Building a superpotential for a Coulomb-plus-square-root potential for charmonium, one function at a time

In the continuum in three dimensions, H = −0.625∇² + V(r), in GeV and GeV⁻¹, for two quarks of mass 1.6, with V(r) = −0.35/r + 0.7√r. Bound the lowest level E with ℓ = 2 and with ℓ = 4 by factorizing H. Errors are relative to the kinetic energy.

Bounds are rounded outwards (lower ones down, upper ones up). Errors come from the printed numbers, unless stated otherwise.

For ℓ = 2 and any φ(r), let A = d/dr − 3/r + φ. On reduced radial functions H = 0.625A†A + L, where L = V + 0.625(φ′ + 6φ/r − φ²), so E ≥ inf L (Barta), as A†A ≥ 0. If the solution of Au = 0 has a finite norm and energy, it gives the upper bound ⟨L⟩. Maximizing inf L is a convex problem. Of 28 candidate terms, each step adds the one that does best and can be rounded and proved in interval arithmetic, with near ties going to the shorter formula. A few of the others, picked by rank, are compared with it, using unrounded and uncertified optima. The tables give each step's bounds, L at a few radii, and the time to round and prove the lower bound. Errors are measured from the middle of the node count's interval.

1. Alone, a constant leaves an error of 17%. Using 1/(10 + r) instead would make it 1.5 times as large, and using e^(−0.1r) instead would make it 1.7 times as large. With φ = 0.8, L = 2.65/r − 0.4 + 0.7√r ≥ 1.661, tightest at r ≈ 3.9. Here u = r³ exp(−0.8r).
2. Adding 1/(10 + r) removes 99% of the error. That gain would be 97% as large with e^(−0.2r), 89% with r e^(−0.01r²) and under 1% with 1/r. With φ = 2.235 − 20.344/(10 + r), L = 8.03125/r − 3.122015625 + 0.7√r − 76.29/(r(10 + r)) + 56.83605/(10 + r) − 245.95896/(10 + r)² ≥ 1.72795, tightest at r ≈ 3.1 and 6.0. Here u = r³ (10 + r)^(20.344) exp(−2.235r).
3. Adding r e^(−0.5r) removes 92% of the error. That gain would be 72% as large with e^(−r), 34% with r e^(−0.25r²) and under 1% with 1/r. With φ = 2.314 − 21.875/(10 + r) + 0.05362r e^(−0.5r), L = 8.3275/r − 3.3466225 + 0.7√r − 82.03125/(r(10 + r)) + 63.2734375/(10 + r) + 0.2345875e^(−0.5r) − 0.1718521r e^(−0.5r) − 285.400390625/(10 + r)² + 1.466171875r e^(−0.5r)/(10 + r) − 0.00179694025r²e^(−r) ≥ 1.728694, tightest at r ≈ 2.3 and 4.8.
4. Adding r/(1 + r²) removes 52% of the error. That gain would be 94% as large with r e^(−0.01r²). With φ = 2.33 − 22.1916/(10 + r) + 0.06r e^(−0.5r) + 0.0135r/(1 + r²), φ′ = 22.1916/(10 + r)² + 0.03(2 − r)e^(−0.5r) − 0.0135(1 + r)(r − 1)/(1 + r²)² and L ≥ 1.728726, tightest at r ≈ 3.7 and 6.2.

A validated node count gives 1.728755028 < E < 1.728755029, with a kinetic energy near 0.401.
step | lower | error | upper | error | L(1) | L(2.9) | L(4.1) | L(5.6) | L(8) | time
1 | 1.661 | 17% | 1.745 | 4.1% | 2.950 | 1.706 | 1.664 | 1.730 | 1.911 | 6 ms
2 | 1.72795 | 0.20% | 1.7287627 | 0.0019% | 1.8080 | 1.72801 | 1.72832 | 1.72801 | 1.73042 | 40 ms
3 | 1.728694 | 0.015% | 1.72875517 | 0.000035% | 1.73517 | 1.728706 | 1.728698 | 1.728711 | 1.72989 | 70 ms
4 | 1.728726 | 0.0072% | 1.728755063 | 8.6×10⁻⁶% | 1.73088 | 1.728748 | 1.728733 | 1.728738 | 1.729234 | 0.1 s

Refitting without one term multiplies the final unrounded error by 300 (a constant), 140 (1/(10 + r)), 18 (r e^(−0.5r)) and 2.2 (r/(1 + r²)). At step 4 the dual optimum (uncertified), the lowest-energy distribution that these terms can't rule out, puts probabilities 0.084, 0.638 and 0.278 at r ≈ 1.88, 3.67 and 6.18. Its ⟨r⟩ ≈ 4.22 and ⟨V⟩ ≈ 1.33 compare with the true 4.22 and 1.33.

For ℓ = 4, L = V + 0.625(φ′ + 10φ/r − φ²).

1. Alone, a constant leaves an error of 11%. Using 1/(20 + r) instead would make it 1.4 times as large, and using e^(−0.05r) instead would make it 1.5 times as large. With φ = 0.9, L = 5.275/r − 0.50625 + 0.7√r ≥ 2.087, tightest at r ≈ 6.1. Here u = r⁵ exp(−0.9r).
2. Adding e^(−0.1r) removes 99% of the error. That gain would be 99% as large with r e^(−0.05r). With φ = 1.625 − 1.4224e^(−0.1r), L = 9.80625/r − 1.650390625 + 0.7√r − 8.89e^(−0.1r)/r + 2.97815e^(−0.1r) − 1.2645136e^(−0.2r) ≥ 2.13881, tightest at r ≈ 4.8 and 7.8. Here u = r⁵ exp(−1.625r − 14.224e^(−0.1r)).
3. Adding r e^(−0.04r²) removes 65% of the error. That gain would be 78% as large with r/(400 + r²). With φ = 1.65 − 1.489e^(−0.1r) + 0.00772r e^(−0.04r²), L = 9.9625/r − 1.7015625 + 0.7√r − 9.30625e^(−0.1r)/r + 3.164125e^(−0.1r) − 1.385700625e^(−0.2r) + 0.053075e^(−0.04r²) − 0.0159225r e^(−0.04r²) − 0.000386r²e^(−0.04r²) + 0.01436885r e^(−0.02r(5 + 2r)) − 0.000037249r²e^(−0.08r²) ≥ 2.13914, tightest at r ≈ 4.0 and 7.0.

A validated node count gives 2.139316084 < E < 2.139316085, with a kinetic energy near 0.464.
step | lower | error | upper | error | L(3) | L(4.7) | L(6.1) | L(7.8) | L(10) | time
1 | 2.087 | 11% | 2.155 | 3.4% | 2.465 | 2.134 | 2.087 | 2.125 | 2.235 | 5 ms
2 | 2.13881 | 0.11% | 2.1393203 | 0.00091% | 2.14779 | 2.13882 | 2.13905 | 2.13883 | 2.14125 | 40 ms
3 | 2.13914 | 0.038% | 2.13931684 | 0.00016% | 2.14058 | 2.13922 | 2.13919 | 2.13921 | 2.14072 | 70 ms

At step 3 the dual optimum (uncertified), the lowest-energy distribution that these terms can't rule out, puts probabilities 0.245 and 0.755 at r ≈ 3.91 and 6.98. Its ⟨r⟩ ≈ 6.23 and ⟨V⟩ ≈ 1.68 compare with the true 6.24 and 1.68.

These factorizations alone put the excitation energy between 0.41038 and 0.41060.